Density-matrix conditions for a 12-site piece of the triangular lattice in the Hubbard model

The sites, with one orbital each, lie on a triangular grid:

 1   2   3
   4   5   6   7   8
         9      10
      11  12

The 18 nearest-neighbour bonds are 1–2–3, 4–5–6–7–8, 11–12, 1–4, 2–4, 2–5, 3–5, 3–6, 5–9, 6–9, 7–10, 8–10, 9–11 and 9–12. The Hamiltonian is H = −t Σ hᵢⱼ + U Σ nᵢ↑nᵢ↓, where hᵢⱼ = Σσ (c†ᵢσ cⱼσ + h.c.) hops along a bond. Here t = −1 and U = 6, so energies are in units of |t|.

We bound E₀, the lowest energy of this finite lattice model with eight electrons and any spin, by minimizing ⟨H⟩ under conditions that every two-electron density matrix obeys. The dual solutions are verified in interval arithmetic.

Bounds are rounded outwards (lower ones down, upper ones up). Gaps, gains and their percentages come from the printed numbers.

The one-electron levels are −2.099, −1.946, −1.374, −1 (three times), −0.384, −0.126, 1.170, 2.012, 2.233 and 3.514, so eight free electrons leave an open shell, with two in the three orbitals at −1. The best determinant found, with Sᶻ = 2, gives E₀ ≤ −9.210 and a Lanczos vector of spin 2 over 245,025 determinants gives E₀ ≤ −9.813, a correlation energy of 0.603.

Averaged over spin rotations and the four permutations of the sites that preserve H, the one- and two-electron density matrices have 2967 distinct entries, which fix ⟨H⟩ and are tied by ⟨Σnᵢ⟩ = 8 and ⟨c†c(Σnᵢ − 8)⟩ = 0. Condition D asks for ⟨A†A⟩ ≥ 0 for every combination A of products cc, which gives blocks of 78 singlet and 66 triplet pairs. Alone, it lets all 28 electron pairs take the ground state of two electrons with the one-body terms divided by 7. That energy is at least −0.5479 for a singlet and −0.5780 for a triplet, so E₀ ≥ 28×(−0.5780) = −16.1840. This puts 4.00 electrons in one orbital.

Q does the same for c†c†, and G for c†c less a constant, with 144 charge and 144 spin operators. T1 and T2 ask for ⟨A†A + AA†⟩ ≥ 0 with A made of ccc or of c†cc, in which three-electron terms cancel. Here their terms lie on at most two sites or on one of the 28 connected triples. Symmetry splits the blocks further.

conditions | largest block | seconds | E₀ ≥ | gap/correlation energy
DQ | 57 | 8.7 | −11.502 | 280%
DG | 102 | 13 | −10.444 | 105%
DQG | 102 | 15 | −10.349 | 89%
DQG + T1 | 140 | 18 | −10.282 | 78%
DQG + T2 terms within a bond | 102 | 20 | −10.343 | 88%
DQG + T2 terms on any two sites | 286 | 22 | −10.299 | 81%
DQG + T1 + T2 | 430 | 48 | −10.137 | 54%

The optima found violate the missing conditions by these lowest eigenvalues, for A with a unit vector of coefficients over distinct products of spin orbitals.

optimum | Q (singlet, triplet) | G (charge, spin) | T1 (spin ½, 3/2) | T2 (spin ½, 3/2)
D | −3.0, −1.0 | −12, −2.7 | −2.7, −0.92 | −9.1, −1.9
DQ | imposed | −0.65, −0.41 | −0.17, −0.028 | −0.42, −0.37
DG | −0.085, ≥ 0 | imposed | −0.064, ≥ 0 | −0.076, −0.014
DQG | imposed | imposed | −0.040, ≥ 0 | −0.063, −0.015
DQG + T1 | imposed | imposed | imposed | −0.047, −0.013

A most violated T2 operator at the DQG optimum has 1%, 71% and 28% of its weight on one, two and three sites. Of the 0.212 that T1 and T2 gain together, T1 alone brings 32% and T2 within bonds 3%. Taking one block out of DQG lowers its unrounded bound by 3.003 for D's singlets, 0.317 for G's spin block, 0.095 for Q's singlets, 0.052 for D's triplets and 0.040 for G's charge block, and by under 0.001 for Q's triplets. Some of the uncertified optimal moments compare with the symmetry-averaged trial state's as follows.

moment | DQ | DQG | all five | trial state
⟨n₁⟩ | 0.580 | 0.635 | 0.618 | 0.608
⟨n₂⟩ | 0.766 | 0.695 | 0.699 | 0.691
⟨n₃⟩ | 0.676 | 0.645 | 0.639 | 0.613
⟨n₄⟩ | 0.671 | 0.677 | 0.682 | 0.686
⟨n₅⟩ | 0.716 | 0.711 | 0.726 | 0.735
⟨n₁↑n₁↓⟩ | 0.001 | 0.003 | 0.005 | 0.005
⟨n₂↑n₂↓⟩ | 0.007 | 0.012 | 0.017 | 0.016
⟨n₃↑n₃↓⟩ | 0.003 | 0.008 | 0.014 | 0.018
⟨n₄↑n₄↓⟩ | 0.003 | 0.009 | 0.014 | 0.019
⟨n₅↑n₅↓⟩ | 0.007 | 0.020 | 0.025 | 0.030
⟨h₁₂⟩ | −0.839 | −0.681 | −0.653 | −0.608
⟨h₁₄⟩ | −0.610 | −0.738 | −0.707 | −0.753
⟨h₂₃⟩ | −0.974 | −0.726 | −0.727 | −0.659
⟨h₂₄⟩ | −0.352 | −0.327 | −0.387 | −0.427
⟨h₂₅⟩ | −0.346 | −0.396 | −0.364 | −0.328
⟨S₁·S₂⟩ | −0.207 | −0.041 | −0.023 | 0.014
⟨S₁·S₄⟩ | −0.048 | −0.038 | −0.019 | −0.011
⟨S₂·S₃⟩ | −0.379 | −0.103 | −0.114 | −0.106
⟨S₂·S₄⟩ | 0.006 | 0.033 | 0.020 | 0.052
natural occupation 3 | 1.459 | 1.080 | 1.100 | 1.000
natural occupation 4 | 1.010 | 1.024 | 1.003 | 1.000
natural occupation 5 | 1.009 | 1.021 | 1.000 | 0.991
natural occupation 6 | 0.425 | 0.722 | 0.806 | 0.989

As U varies, the first three rungs give these lower bounds.

U | best determinant | trial spin | E₀ ≤ | DQ | DG | DQG | last gap/correlation energy
−4 | −21.443 | 0 | −22.676 | −113.675 | −23.144 | −23.112 | 35%
1 | −11.690 | 0 | −11.808 | −12.131 | −11.861 | −11.848 | 34%
2 | −10.753 | 0 | −11.072 | −11.839 | −11.280 | −11.234 | 51%
4 | −9.694 | 2 | −10.243 | −11.603 | −10.706 | −10.634 | 71%
8 | −9.004 | 2 | −9.559 | −11.445 | −10.301 | −10.190 | 114%
16 | −8.929 | 2 | −9.145 | −11.354 | −10.081 | −9.941 | 369%